Inner projections for two electrons in a three-dimensional trap, with truncated Coulomb repulsion

Two electrons in ℝ³ have H = ½(p₁² + p₂² + r₁² + r₂²) + V in oscillator units, with V = 0.5/(0.5 + r) at distance r. E is the second level with relative angular momentum 0 (a singlet) and an unexcited centre of mass.

Bounds are rounded outwards (lower ones down, upper ones up). Gaps come from the printed numbers.

Write the state as f(r) times the free exp(−r²/4). On f, H = 3 + K + V, and means ⟨…⟩ have the weight r² exp(−r²/2). Here Krᵏ = k rᵏ − k(k + 1) rᵏ⁻², so Kr² = −6 + 2r² and Kr³ = −12r + 3r³. Its levels are 0, 2, 4, 6, … ⟨Krᵏ⟩ = 0 and ⟨r⟩ = μ = 2√(2/π) ≈ 1.595769 give ⟨r²⟩ = 3, ⟨r³⟩ = 4μ, ⟨r⁴⟩ = 15, ⟨r⁵⟩ = 24μ, ⟨r⁶⟩ = 105 and ⟨r⁷⟩ = 192μ.

Schwarz's inequality gives V ≥ |g⟩⟨g|/⟨g²/V⟩ for any g. Choosing g = (K − ε)f makes this weaker repulsion solvable: it lifts as many of K's levels above ε as the quadratic form G = ⟨fg⟩ + ⟨g²/V⟩ has negative directions. Try f = 1 − (1/3)r², with Kf = 2 − (2/3)r² and 1/V = (0.5 + r)/0.5:
⟨f²⟩ = ⟨1 − (2/3)r² + (1/9)r⁴⟩ = 1 − 2 + 5/3 = 2/3
⟨(0.5 + r)f²⟩ = ⟨1/2 + r − (1/3)r² − (2/3)r³ + (1/18)r⁴ + (1/9)r⁵⟩ = 1/3 + μ.
So G ≈ 3.8582(ε − 2)² − 0.66667(ε − 2), negative from 2.000 to 2.173. Hence E − 3 ≥ 2.172.

At ε = 2.213, one of two levels must be lifted:
f = 1 − 0.285r² − 0.018r³
g = −0.503 + 0.216r + 0.060705r² − 0.014166r³
⟨fg⟩ ≈ ⟨−0.503 + 0.216r + 0.20406r² − 0.066672r³ − 0.0211889r⁴ + 0.00294462r⁵ + 0.000254988r⁶⟩ ≈ −0.14999
⟨g²/V⟩ ≈ ⟨0.253009 + 0.288722r − 0.449005r² + 0.0116491r³ + 0.0785165r⁴ − 0.00658912r⁵ − 0.00323911r⁶ + 0.000401351r⁷⟩ ≈ 0.14934.
G ≈ −0.00065 < 0, so E − 3 ≥ 2.213. Bazley's projection on 2, 3, 4, 8 and 16 of K's eigenfunctions gives 2.187, 2.205, 2.2111, 2.2159 and 2.21712.

Building f from the first n of 1, r², r³, …, with Rayleigh–Ritz in the same, encloses E − 3. Gaps are relative to V's shift of this level, about 0.217.
n | lower | upper | gap | time
3 | 2.2139 | 2.2177 | 1.8% | 10 ms
4 | 2.21668 | 2.21749 | 0.37% | 10 ms
6 | 2.217397 | 2.217466 | 0.032% | 20 ms
8 | 2.2174571 | 2.2174646 | 0.0035% | 40 ms
12 | 2.21746431 | 2.21746444 | 6.0×10⁻⁵% | 70 ms
16 | 2.2174644321 | 2.2174644348 | 1.2×10⁻⁶% | 0.12 s
So 5.2174644321 ≤ E ≤ 5.2174644348.